Ground state of 22 particles with the Coulomb repulsion 1/r in a 2D harmonic trap

22 identical classical particles move in 2 dimensions, each with the energy U = ρ²/2 at distance ρ from the centre. Each of the 231 pairs adds v = 1/r, with r the straight-line distance. Enclose the lowest energy E₀ over all configurations.

Bounds are rounded outwards (lower ones down, upper ones up). Gaps come from the printed bounds, and shares of the gap are rounded so that they add up.

The tangent in r² at r = 2.81 gives v ≥ 0.5338 − 0.022535r² (rounded outwards). As Σ_pairs r² ≤ 22 Σρ², each particle is left with U − 0.49577ρ² ≥ 0, and E₀ ≥ 123.3. A regular 22-gon at ρ = 2.24 has the distances 0.638, 1.262, 1.861, 2.422, 2.934, 3.386, 3.769, 4.075, 4.299, 4.434, 4.48. Unrounded, they give v = 1.57, 0.792, 0.537, 0.413, 0.341, 0.295, 0.265, 0.245, 0.233, 0.226, 0.223, with U = 2.5088, so E₀ ≤ 165.9.

The best of 600 numerical descents (2 mirror lines), with its particles grouped by ρ, and with distances and energies from the unrounded positions:
particles | ρ | azimuths φ (°) | nearest r | ΣU | Σv within
2 | 0.497 | 76 256 | 0.994 | 0.2471 | 1.0058
8 | 1.29 to 1.63 | 31 76 120 166 211 256 300 346 | 1.09 to 1.13 | 8.8434 | 15.0929
12 | 2.53 to 2.66 | 0 29 59 92 122 151 180 209 239 272 302 331 | 1.15 to 1.24 | 40.8152 | 22.9664
Pairs between rows add 11.0437 (1 with 2), 9.2757 (1 with 3), 40.4270 (2 with 3). The total, verified and rounded up, gives E₀ ≤ 149.718.

Let K(x, x′) = Σ_m K_m(ρ, ρ′) cos m(φ − φ′). If each K_m is a positive semidefinite form in a few functions of ρ, then Σ_ij K, with i = j included, is a sum of squares. Subtracting it and sharing the one-body terms among the pairs gives E₀ ≥ 231 min [v − 2K(x, x′) + W(x) + W(x′)] with W = [U − K(x, x)]/21. With functions adapted to the trial configuration above, a semidefinite program picks K at sampled positions, and the minimum is then bounded rigorously on small cells, and far out by the growth of U. Its dual, the relaxed optimum, is a pair distribution that no configuration need have. The table gives its (uncertified) particle count and mean ρ in zones cut midway between the rows above. Gaps are relative to 22a|v′(a)| = 19.1, with a = 1.15 the median nearest distance.
functions for m = 0, 1, … | relaxed optimum | lower bound | gap | seconds
3 2 1 1 1 | 0.07 at 0.35, 14.89 at 1.5, 7.04 at 2.65 | 140.81 | 47% | 5.6
4 3 2 2 2 1 1 | 3.21 at 0.79, 3.99 at 1.39, 14.8 at 2.37 | 146.71 | 16% | 5.9
6 4 4 3 3 2 2 2 1 1 1 | 1.54 at 0.41, 7.49 at 1.37, 12.97 at 2.54 | 149.163 | 2.9% | 6.9
8 6 6 5 5 4 4 3 3 3 2 2 1 1 1 1 | 2.4 at 0.59, 7.42 at 1.5, 12.18 at 2.6 | 149.628 | 0.47% | 8.7
10 9 8 7 7 7 6 6 5 5 4 4 4 3 3 2 2 2 1 1 1 1 | 1.98 at 0.5, 7.67 at 1.46, 12.35 at 2.59 | 149.666 | 0.27% | 15

A harmonic costs nothing on a thin ring where its own sum vanishes. On the trial's largest row, the unrounded angles give Σ_ij cos m(φ − φ′) = 0, 0.18, 0, 0.05, 0, 0.08, 0, 0.27, 0, 3.73, 0, 130.63, 0, 9.49 for m = 1 to 14. Of the best kernel's gap of 0.052 (with shares from unrounded values), 22% is the trial's Σ_ij K, led by m = 0 (7%), m = 8 (4%) and m = 4 (4%). Passing from sampled positions to whole cells loses 51%, and the rest is pairs above the minimum.

The number n of particles with ρ < 2.0625 is 10 in the trial and 9.65 in the best kernel's relaxed optimum. Once n is fixed, pairs with two, one or no particles there can have separate minima. For n = 10 a new kernel gives 45 × 0.648618 + 120 × 0.648152 + 66 × 0.647115 ≥ 149.675. One more kernel is made for n = 0 to 9 together and one for n = 11 to 22 together (60 s in all), and each n takes the best bound from any kernel, the earlier ones included:
n | E, at least
0 to 7 | 149.777
8 | 149.732
9 | 149.686
10 | 149.675
11 | 149.702
12 | 149.744
13 to 22 | 149.785
Bounds above 149.718 rule out all but n = 9 to 11 for a ground state. In all, 149.675 ≤ E₀ ≤ 149.718, a gap of 0.23% against the tangent's 138%.